The monomer–dimer gas on a two-dimensional net with coordination 3, 6 and 7

The infinite net has sites A, B and C in each cell (r₁,r₂). The bonds are A–A(0,1), A–B, A–B(0,−1), A–B(0,1), A–C, A–C(0,−1), B–B(0,1), B–C(−1,0) and their translates, where a bare letter means cell 0. Dimers cover bonds, no two sharing a site, with activity z = 1/2. Bound the pressure p = lim (ln Z)/N per site.

Bounds are rounded outwards (lower ones down, upper ones up). Gaps and percentages come from the printed numbers.

By Heilmann–Lieb the matching polynomial's roots are real, with squares x ≤ 4(7 − 1) = 24. So p is the mean of g(x) = ½ ln(1 + (1/2)x), whose derivatives alternate in sign. By Godsil, ⟨xᵏ⟩ counts closed walks of length 2k on the tree of self-avoiding paths.

From A, the paths of 1, 2, … steps number 7, 31, 128, 522, 2084, and the closed walks of 2, 4, … steps 7, 7² + 2×6 + 3×5 + 2×2 = 80, 7³ + 2×7×31 + 2×6² + 3×5² + 2×2² + 128 = 1060, then 15068 and 222988.
From B, the paths of 1, 2, … steps number 6, 30, 128, 506, 2016, and the closed walks of 2, 4, … steps 6, 6² + 3×6 + 2×5 + 2 = 66, 6³ + 2×6×30 + 3×6² + 2×5² + 2² + 128 = 866, then 12288 and 181952.
From C, the paths of 1, 2, … steps number 3, 17, 84, 346, 1366, and the closed walks of 2, 4, … steps 3, 3² + 2×6 + 5 = 26, 3³ + 2×3×17 + 2×6² + 5² + 84 = 310, then 4208 and 60926.
With five rings of 3 bonds per cell, the mean first departs from that on the tree of all non-reversing paths at k = 3: 2266/3 − 6×5/3 = 2236/3.

For k = 0, 1, …, the moments mₖ = ⟨xᵏ⟩ begin 1, 16/3, 172/3, 2236/3, 31564/3, 465866/3, 7068688/3, 109296518/3. The means of (24 − x)xᵏ begin 56/3, 212/3, 1892/3, 22100/3, 291670/3, 4112096/3.

A Gauss, Radau or Lobatto rule replaces the spectrum by a few weighted nodes with the same moments up to order K, fixing none, one or both ends of x's range as nodes. The others are the roots of a polynomial that is orthogonal under the weight which vanishes at those ends. The rule integrates a Hermite interpolant of g, whose remainder has one sign, so rules with a node at 0 give lower bounds and the others upper bounds.
K = 1: Lobatto gives (7/9) g(0) + (2/9) g(24), so p ≥ 0.284.
   Gauss gives g(16/3), so p ≤ 0.650.
K = 2: Radau gives (65/129) g(0) + (64/129) g(43/4), so p ≥ 0.459.
   Radau gives (784/849) g(53/14) + (65/849) g(24) ≈ 0.4905 + 0.0982, so p ≤ 0.589.
K = 3: Lobatto gives 0.4479 g(0) + 0.5252 g(473/53) + (43/1598) g(24) ≈ 0 + 0.4459 + 0.0345, so p ≥ 0.480.
   Gauss, from the roots of 65x² − 989x + 1548, gives 0.69485 g(1.7715) + 0.30515 g(13.444) ≈ 0.2204 + 0.3119, so p ≤ 0.533.
K = 4: Radau, from the roots of 129x² − 2509x + 8944, gives 0.3308 g(0) + 0.4515 g(4.701) + 0.2177 g(14.75) ≈ 0 + 0.273 + 0.231, so p ≥ 0.504.
   Radau, from the roots of 1271x² − 17427x + 23032, gives 0.65126 g(1.482) + 0.33996 g(12.23) + 0.0087826 g(24) ≈ 0.181 + 0.334 + 0.011, so p ≤ 0.526.
K = 5: Lobatto, from the roots of 138192x² − 2502605x + 7928705, gives 0.3064 g(0) + 0.44500 g(4.0935) + 0.24587 g(14.016) + 0.002735 g(24) ≈ 0 + 0.24788 + 0.25576 + 0.00351, so p ≥ 0.5071.
   Gauss, from the roots of 53256x³ − 1262911x² + 7147867x − 5408532, gives 0.52467 g(0.89194) + 0.30674 g(7.3675) + 0.16859 g(15.455) ≈ 0.09674 + 0.23682 + 0.18262, so p ≤ 0.5162.

Gaps are relative to the last row's midpoint, p ≈ 0.513, and K = 9 is skipped.
K | p ≥ | p ≤ | gap/p
6 | 0.5110 | 0.5150 | 0.78%
7 | 0.5115 | 0.5134 | 0.37%
8 | 0.51228 | 0.51312 | 0.16%
10 | 0.51254 | 0.51273 | 0.037%
11 | 0.512570 | 0.512656 | 0.017%
These rules and 11 exact moments took 1 s. The Mayer series begins 4/3 − 43/12 + 559/36 − 7891/96 ≈ −68.92, with growing terms. Over a range of z, K = 8 gives:
z | p ≥ | p ≤
1/8 | 0.218440 | 0.218444
1/4 | 0.345619 | 0.345697
1/2 | 0.51228 | 0.51312
1 | 0.7150 | 0.7199
2 | 0.946 | 0.964
5 | 1.282 | 1.336

The covered share of the sites is ρ = ⟨zx/(1 + zx)⟩. Its derivatives in x alternate too, and the rules without the top node are Padé approximants. These are the first few.
ρ ≤ 16z/(3 + 16z) ≤ 0.7273
ρ ≥ 64z/(12 + 129z) ≥ 0.4183
ρ ≤ (1040z + 4644z²)/(195 + 2967z + 4644z²) ≤ 0.5921
ρ ≥ (2064z + 17956z²)/(387 + 7527z + 26832z²) ≥ 0.5084
ρ ≤ (852096z + 11046544z² + 16225596z³)/(159768 + 3788733z + 21443601z² + 16225596z³) ≤ 0.5524
K = 11 gives 0.53735 ≤ ρ ≤ 0.53802. The Bethe approximation, which ignores rings, gives p ≈ 0.5138, and that lies 0.22% of p above the upper bound.